The least kinetic energy at given moments

(a) A state of a particle on the line has ⟨x⟩ = 4/3, ⟨x²⟩ = 43/15, ⟨x³⟩ = 28/5, ⟨x⁴⟩ = 79/5, ⟨x⁵⟩ = 36 and ⟨x⁶⟩ = 123. Bound the least possible value T of ‖∇ψ‖² for such a state, with ‖ψ‖ = 1.
(b) As in (a), with ⟨x⟩ = 8/7, ⟨x²⟩ = 25/7, ⟨x³⟩ = 36/7, ⟨x⁴⟩ = 153/7, ⟨x⁵⟩ = 240/7 and ⟨x⁶⟩ = 1275/7.

Bounds are rounded outwards (lower ones down, upper ones up). Gaps and percentages come from the rounded numbers as printed.

(a) Every real W(x) gives T ≥ ⟨W′ − W²⟩. For W = ΣaᵢWᵢ that is a·b − a·Ma, with bᵢ = ⟨Wᵢ′⟩ and Mᵢⱼ = ⟨WᵢWⱼ⟩, and it is largest at Ma = b/2.

Take W₁ = 1:
  b₁ = 0
  M₁₁ = 1
That gains nothing.

Add W₂ = x:
  b₂ = 1
  M₁₂ = ⟨x⟩ = 4/3
  M₂₂ = ⟨x²⟩ = 43/15
The best field is W = 45x/98 − 30/49, so T ≥ ((45/98)·1)/2 = 45/196 > 0.2295.

Add W₃ = x²:
  b₃ = ⟨2x⟩ = 8/3
  M₁₃ = ⟨x²⟩ = 43/15
  M₂₃ = ⟨x³⟩ = 28/5
  M₃₃ = ⟨x⁴⟩ = 79/5
The best field is W = 950x²/8599 + 4795x/17198 − 5920/8599, so T ≥ ((4795/17198)·1 + (950/8599)·(8/3))/2 > 0.2867.

Add W₄ = x³:
  b₄ = ⟨3x²⟩ = 43/5
  M₁₄ = ⟨x³⟩ = 28/5
  M₂₄ = ⟨x⁴⟩ = 79/5
  M₃₄ = ⟨x⁵⟩ = 36
  M₄₄ = ⟨x⁶⟩ = 123
The best field is W = −4882x³/414297 + 17462x²/138099 + 94715x/276198 − 34696/46033, so T ≥ ((94715/276198)·1 + (17462/138099)·(8/3) − (4882/414297)·(43/5))/2 > 0.2893.

The given moments are those of ψ = (1 + x + x²/2)φ with φ = e^(−x²/4), as follows from x being Gaussian with mean 0 and variance 1 under φ². In those averages
  norm = ⟨x⁴/4 + x³ + 2x² + 2x + 1⟩ = 3/4 + 2 + 1 = 15/4
  kinetic = ⟨x⁶/16 + x⁵/4 − x³ − 3x²/4 + x + 1⟩ = 15/16 − 3/4 + 1 = 19/16
so T ≤ (19/16)/(15/4) = 19/60 < 0.3167.

So 0.2893 ≤ T ≤ 0.3167, a gap of 8.7% of the upper bound. The successive lower bounds 0.2295, 0.2867 and 0.2893 reach 72%, 90.5% and 91.3% of it.

(b) Take W₁ = 1:
  b₁ = 0
  M₁₁ = 1
That gains nothing.

Add W₂ = x:
  b₂ = 1
  M₁₂ = ⟨x⟩ = 8/7
  M₂₂ = ⟨x²⟩ = 25/7
The best field is W = 49x/222 − 28/111, so T ≥ ((49/222)·1)/2 = 49/444 > 0.110.

Add W₃ = x²:
  b₃ = ⟨2x⟩ = 16/7
  M₁₃ = ⟨x²⟩ = 25/7
  M₂₃ = ⟨x³⟩ = 36/7
  M₃₃ = ⟨x⁴⟩ = 153/7
The best field is W = 353x²/3343 + 1145x/6686 − 1915/3343, so T ≥ ((1145/6686)·1 + (353/3343)·(16/7))/2 = 19311/93604 > 0.206.

Add W₄ = x³:
  b₄ = ⟨3x²⟩ = 75/7
  M₁₄ = ⟨x³⟩ = 36/7
  M₂₄ = ⟨x⁴⟩ = 153/7
  M₃₄ = ⟨x⁵⟩ = 240/7
  M₄₄ = ⟨x⁶⟩ = 1275/7
The best field is W = 3665x³/135373 + 1529x²/19339 − 1975x/270746 − 55945/135373, so T ≥ (−(1975/270746)·1 + (1529/19339)·(16/7) + (3665/135373)·(75/7))/2 > 0.231.

The given moments are those of ψ = (1 + x + x²)φ with φ = e^(−x²/4), as follows from x being Gaussian with mean 0 and variance 1 under φ². In those averages
  norm = ⟨x⁴ + 2x³ + 3x² + 2x + 1⟩ = 3 + 3 + 1 = 7
  kinetic = ⟨x⁶/4 + x⁵/2 − 5x⁴/4 − 5x³/2 + 5x²/4 + 3x + 1⟩ = 15/4 − 15/4 + 5/4 + 1 = 9/4
so T ≤ (9/4)/7 = 9/28 < 0.322.

So 0.231 ≤ T ≤ 0.322, a gap of 28% of the upper bound. The successive lower bounds 0.110, 0.206 and 0.231 reach 34%, 64% and 72% of it.